An electron and a repulsive charge in a hard sphere with an electric field and a magnetic field

In atomic units and without spin, H = ½(p + A)² + 1/r + z, with A = 0.45(−y, x, 0), in the continuum ball r < 3, with ψ = 0 at its wall. Enclose E, the lowest level with L_z = −2. Levels are counted within that sector.

Bounds are rounded outwards (lower ones and floors down, upper ones up). Gaps come from the printed numbers.

Split off U = z + 0.10125(x² + y²), which is at least −3 in the ball. The rest, including 0.45L_z, separates, and local energies bound its first levels:
level | orbital | at least | with U = −3
1 | 3d | 1.482 | −1.518
2 | 4f | 2.314 | −0.686
3 | 5g | 3.297 | 0.297
4 | 4d | 4.367 | 1.367
5 | 6h | 4.424 | 1.424
6 | 7i | 5.688 | 2.688
7 | 5f | 5.744 | 2.744
8 | 8k | 7.087 | 4.087

Try f = r²(3 − r)Y(2, −2), where Y(ℓ, m) are normalized spherical harmonics with Condon–Shortley signs.
  zY(2, −2) = r[(√7/7)Y(3, −2)], and ⟨r⟩ = 21/10.
  (x² + y²)Y(2, −2) = r²[(6/7)Y(2, −2) − (2√3/21)Y(4, −2)], and ⟨r²⟩ = 252/55.
With ⟨½p²⟩ = 2 and ⟨1/r⟩ = 1/2, E ≤ 2 + 0.5 − 0.9 + 0.39764 ≤ 1.998, and the variance is 2.364. Temple's bound E ≥ ⟨H⟩ − variance/(ρ − ⟨H⟩) needs a floor ρ under level 2 but above ⟨H⟩, and −0.686 is too low.

To raise it, replace U by sU − 3(1 − s), so that every level rises with s. A floor ρ for one level then stays valid at larger s. There, each negative root of (H − ρ)v = μ(H − ρ)²v in a basis gives a floor ρ + 1/μ for one of the levels below (Lehmann). With 105 polynomials, and each s chosen beforehand from their Ritz values:
s | floor used | new floors, from level 1 | seconds, given the matrices
0.4 | 4.087 for level 8 | −0.290, 0.604, 1.603, 2.640, 2.737, 4.005, 4.026 | 0.004
0.75 | 4.005 for level 6 | 0.615, 1.668, 2.724, 3.678, 3.879 | 0.004
0.8 | 3.879 for level 5 | 0.734, 1.814, 2.882, 3.821 | 0.004
1 | 3.821 for level 4 | 1.189, 2.382, 3.506 | 0.004
With ρ = 2.382 as the floor for level 2, the single function f gives about 1.9976 − 2.364/0.3844, so E ≥ −4.2. Four orthogonal functions, each normalized, do better:
function | row of H | row of H² | coefficient
r²(3 − r)Y(2, −2) | 1.998, 0.809, 0, −0.081 | 6.355, 4.179, 1.829, 0.248 | 5
r³(3 − r)Y(3, −2) | 0.809, 2.964, 1.290, 0.994 | 4.179, 15.270, 26.080, 7.347 | −5
r³(3 − r)(r − 9/4)Y(3, −2) | 0, 1.290, 7.408, 0.296 | 1.829, 26.080, 106.879, 6.454 | 1
r⁴(3 − r)Y(4, −2) | −0.081, 0.994, 0.296, 4.209 | 0.248, 7.347, 6.454, 30.802 | 1
That mixture has ⟨H⟩ ≈ 72.159/52 ≈ 1.388, ⟨H²⟩ ≈ 168.764/52 ≈ 3.245 and variance 1.32, so 0.0 ≤ E ≤ 1.4.

Lehmann's lower bound is Temple's for the best mixture. Here it and Ritz's upper bound use polynomials in r, x, y and z that vanish at the wall, and Δ ≈ 1.19 is the distance to level 2.
degree | functions | Lehmann from 2.382 | Ritz | gap/Δ | seconds, given the matrices
3 | 1 | −4.2 | 2.0 | 5.2 | 0.003
4 | 3 | 0.87 | 1.48 | 0.51 | 0.004
5 | 6 | 1.14 | 1.27 | 0.11 | 0.003
6 | 10 | 1.181 | 1.205 | 0.020 | 0.003
7 | 15 | 1.1882 | 1.1913 | 0.0026 | 0.004
9 | 28 | 1.189130 | 1.189159 | 2.4e-5 | 0.003
11 | 45 | 1.18914003 | 1.18914084 | 6.8e-7 | 0.005
The first floor, −0.686, is below E itself.

The best function has ⟨z⟩ ≈ −1.09 (f has 0) and ⟨x² + y²⟩ ≈ 2.84 (f has 3.93), and its largest weights are 0.5373 on Y(2, −2), 0.3566 on Y(3, −2), 0.0917 on Y(4, −2), 0.0130 on Y(5, −2) and 0.0012 on Y(6, −2) (uncertified).

Scaling the applied fields:
factor | steps in s | level 2's floor before | after | lower | upper
0.1 | 1 | 2.824 | 3.125 | 2.28946 | 2.28947
0.3 | 1 | 2.044 | 2.954 | 2.08247 | 2.08248
0.7 | 2 | 0.484 | 2.626 | 1.59856 | 1.59857
1 | 4 | −0.686 | 2.382 | 1.18914 | 1.18915
1.3 | 4 | −1.856 | 2.131 | 0.75157 | 0.75158